A moment hierarchy for spins 1 on a polyhedron of 8 triangles, 6 quadrilaterals and 6 hexagons

All 24 sites have spin s = 1. H = Σ J Sᵢ·Sⱼ over 42 bonds:
J = 1 on the path 1–2–…–24, 1–3, 1–11, 2–18, 3–5, 4–7, 6–19, 6–20, 7–10, 8–24, 9–24, 10–12, 11–18, 12–21, 13–15, 14–21, 15–17, 16–19, 20–23, 22–24
It has 2.8×10¹¹ states and 6 site symmetries. Enclose its ground-state energy E₀.

Bounds are rounded outwards (lower ones down, upper ones up). Gaps and percentages come from the printed bounds.

Luttinger–Tisza. As a matrix, J + diag(μ) ⪰ 0 for μ = 2.07 on {1,2,4,5,8,9,13,14,16,17,22,23}, 1.47 on {3,15,24}, 2.94 on {6,10,11,12,19,20} and 3.88 on {7,18,21}. Then H + ½Σ μSᵢ² is a sum of squares, and E₀ ≥ −½Σ μ s(s+1) = −½(12×2.07×2 + 3×1.47×2 + 6×2.94×2 + 3×3.88×2) ≥ −58.530. With s² instead, unentangled states have ⟨H⟩ ≥ −29.265.

Or split H into solvable pieces and their symmetry images, and add up the minima. S(A) sums the spins on the sites A:
  S₇·S(4,6,8,10) ≥ −1×(4 + 1) = −5; likewise S₁₈·S(2,11,17,19) and S₂₁·S(12,14,20,22)
  0.5 S(1,2,3)² ≥ 0; likewise S(3,4,5)², S(8,9,24)², S(13,14,15)², S(15,16,17)² and S(22,23,24)²
  S₆·S(5,19) ≥ −1×(2 + 1) = −3; likewise S₁₀·S(9,12), S₁₁·S(1,10), S₁₂·S(11,13), S₁₉·S(16,20) and S₂₀·S(6,23)
Subtract the squares' s(s+1) terms, 9×2 = 18. So E₀ ≥ −3×5 − 6×3 − 18 = −51. Luttinger–Tisza's optimum would make S₇·S(4,6,8,10) ≈ −7.8, below its minimum.

Singlets on 1–11, 2–18, 3–4, 5–6, 7–8, 9–24, 10–12, 13–14, 15–17, 16–19, 20–23, 21–22 give E₀ ≤ −12×2 = −24.

Matrix-product states of spin 0 keeping 10, 30, 100 and 300 multiplets (45 s) certify E₀ ≤ −37.378, −38.291, −38.591 and −38.633. From below, minimize ⟨H⟩ over moments that obey ⟨O†O⟩ ≥ 0 for O in a growing span of operators, and two commutator conditions that any ground state meets. Quadratics are Sᵢ·Sⱼ, Sᵢ×Sⱼ and the symmetric traceless tensors SᵢᵃSⱼᵇ (also with i = j). Gaps are relative to the best trial energy, −38.633:
  the identity and the 24 spins, which is Luttinger–Tisza with the best μ (52 moments, <0.1 s): E₀ ≥ −58.452, gap 51%
  + quadratics on the 42 bonds (673 moments, 0.7 s): E₀ ≥ −41.306, gap 6.9%
  + ⟨[H, Sᵢ·Sⱼ×Sₖ]⟩ = 0 on connected sites, where it needs no new moments (673 moments, 0.8 s): no gain at this precision
  + ⟨[O†, [H, O]]⟩ ≥ 0 on bonds (685 moments, 1 s): E₀ ≥ −41.299, gap 6.9%
So −1.7208 ≤ E₀/24 ≤ −1.6097. Entanglement gains at least −29.265 + 38.633 = 9.368, and the enclosure's width, 2.666, is 28% of that.

The quadratics gain 17.146 in reaching −41.306. That bound falls to −43.245 (11% of the gain lost) without Sᵢ·Sⱼ, falls to −52.623 (66% of the gain lost) without Sᵢ×Sⱼ and barely changes without the tensors.

Uncertified mean ⟨Sᵢ·Sⱼ⟩ in the last relaxation (trial state in brackets), for 60 of the 276 pairs:
  distance 1: −0.975 (−1.029) on 6 pairs like 1–2, −0.667 (−0.355) on 6 pairs like 1–3, −1.371 (−1.394) on 6 pairs like 1–11, −0.808 (−0.805) on 6 pairs like 2–3, −1.242 (−1.167) on 6 pairs like 2–18, −1.138 (−1.107) on 6 pairs like 6–7, −0.683 (−0.583) on 6 pairs like 6–19
  distance 2: 0.527 (0.563) on 6 pairs like 1–4
  distance 3: 0.291 (0.463) on 6 pairs like 1–6
  distance 4: 0.370 (0.383) on 6 pairs like 1–8
The pieces' gap of 32% arises as the trial state's unrounded correlations give S₇·S(4,6,8,10) ≈ −4.55 against −5, 0.5 S(1,2,3)² ≈ 0.81 against 0 and S₆·S(5,19) ≈ −2.0 against −3.

With ⟨H⟩ at most the trial energy, quadratics and commutators certify that in any ground state ⟨Sᵢ·Sⱼ⟩, averaged over the 6 pairs like 1–3, is in [−1.451, 0.569], which leaves its sign open. Likewise S(S+1) ≤ 56.6, so the total spin is at most 7.